Is there a gap in a qubit chain with the moves 0001 ↔ 0110, 0100 ↔ 1001 and 0101 ↔ 1010 ↔ 1110?

Each site of an infinite chain has the states |0⟩, |1⟩, and H = Σhᵢ, where hᵢ acts on 4 consecutive sites as P₁ + P₂ + P₃ + P₄, with orthogonal projectors on
P₁: |0001⟩ − 2|0110⟩
P₂: |0100⟩ − 2|1001⟩
P₃: 2|0101⟩ − 3|1010⟩ − |1110⟩
P₄: the span of |0111⟩, |1101⟩
Bound Δ, the infimum of the positive spectrum over all finite defects and domain walls between zero-energy states.

All bounds are rounded outwards (lower ones down, upper ones up).

Up to period 3, the repeating patterns on which no term acts are 0 and 1.

Upper bounds. H maps a finite defect in such patterns only to other shapes and positions of it, and any positive level among these is at least Δ (z is the Bloch phase per step, tried at ±1). A search of hundreds of defects for low levels gave this example:
- …111 01011001 000… reaches more than 1000 shapes. Keeping 3, 10, 40, 200, 1000 of them, always adding the narrowest neighbour (widths up to 8, 8, 8, 9, 11), and minimizing ⟨H²⟩/⟨H⟩, which ignores zero modes, gives Δ ≤ 1.10, 0.0492, 0.0407, 0.0395, 0.0394, the last at z = 1.

On 5 sites, h₁+h₂ splits the strings on which it acts into connected classes. Those with the lowest nonzero levels are:
00011 01101: [[1,−2], [−2,9]]/5, characteristic polynomial 5x² − 10x + 1, eigenvalues (5 − 2√5)/5, (5 + 2√5)/5
00100 01001 10011: [[1,−2,0], [−2,5,−2], [0,−2,4]]/5, eigenvalues 0, 3/5, 7/5
00101 01010 01110 10100 11001 11100: [[20,−30,−10,0,0,0], [−30,65,15,−30,0,−10], [−10,15,75,0,0,0], [0,−30,0,59,−28,15], [0,0,0,−28,56,0], [0,−10,0,15,0,5]]/70, characteristic polynomial x²(980x⁴ − 3920x³ + 5504x² − 3168x + 613), eigenvalues 0 (×2), 0.402, 0.840, 1.16, 1.60
01011 10101 11010 11101 11110: [[4,−6,0,−2,0], [−6,13,−6,3,−2], [0,−6,23,0,3], [−2,3,0,15,0], [0,−2,3,0,1]]/14, characteristic polynomial x(196x⁴ − 784x³ + 1000x² − 432x + 29), eigenvalues 0, 0.0816, 0.767, 1.23, 1.92

On 7 sites, h₁+h₂+h₃+h₄ has these classes:
the 110 strings connected to 0000001: eigenvalues 0.00243, 0.00409, 0.00479, 0.00717, …
0000111 0011011 (and 1 more with this spectrum): [[6,−2], [−2,9]]/5, eigenvalues 1, 2
0001111 0110111: [[6,−2], [−2,14]]/5, characteristic polynomial 5x² − 20x + 16, eigenvalues (10 − 2√5)/5, (10 + 2√5)/5
0011111 (and 2 more with this spectrum): 1
1100010 1101100: [[1,−2], [−2,9]]/5, characteristic polynomial 5x² − 10x + 1, eigenvalues (5 − 2√5)/5, (5 + 2√5)/5
1100011 1101101: [[1,−2], [−2,14]]/5, characteristic polynomial 5x² − 15x + 2, eigenvalues (15 − √185)/10, (15 + √185)/10
1101111: 2

Lower bounds. Let εₘ be the least nonzero level of m consecutive terms with open ends. Terms more than 3 apart commute, so their products are ≥ 0, and ‖h‖ ≤ 1. Squaring the block and adding its translates, as Knabe did, then gives Δ ≥ (mεₘ − 3²)/(m − 3), which no length below makes positive. A semidefinite program also looks for a γ for which H² − γH splits into positive m-term pieces and positive distant products, so Δ ≥ γ.
m | largest matrix | εₘ ≥ | in the class of | unknowns in the program | γ | seconds
4 | 110 | 0.00243 | 0000001 | 400 | fails (≈ −0.93) | 0.3
5 | 240 | 0.00256 | 00000001 | – | not run | 0.03

So Δ ≤ 0.0394, and none of these lower bounds is positive.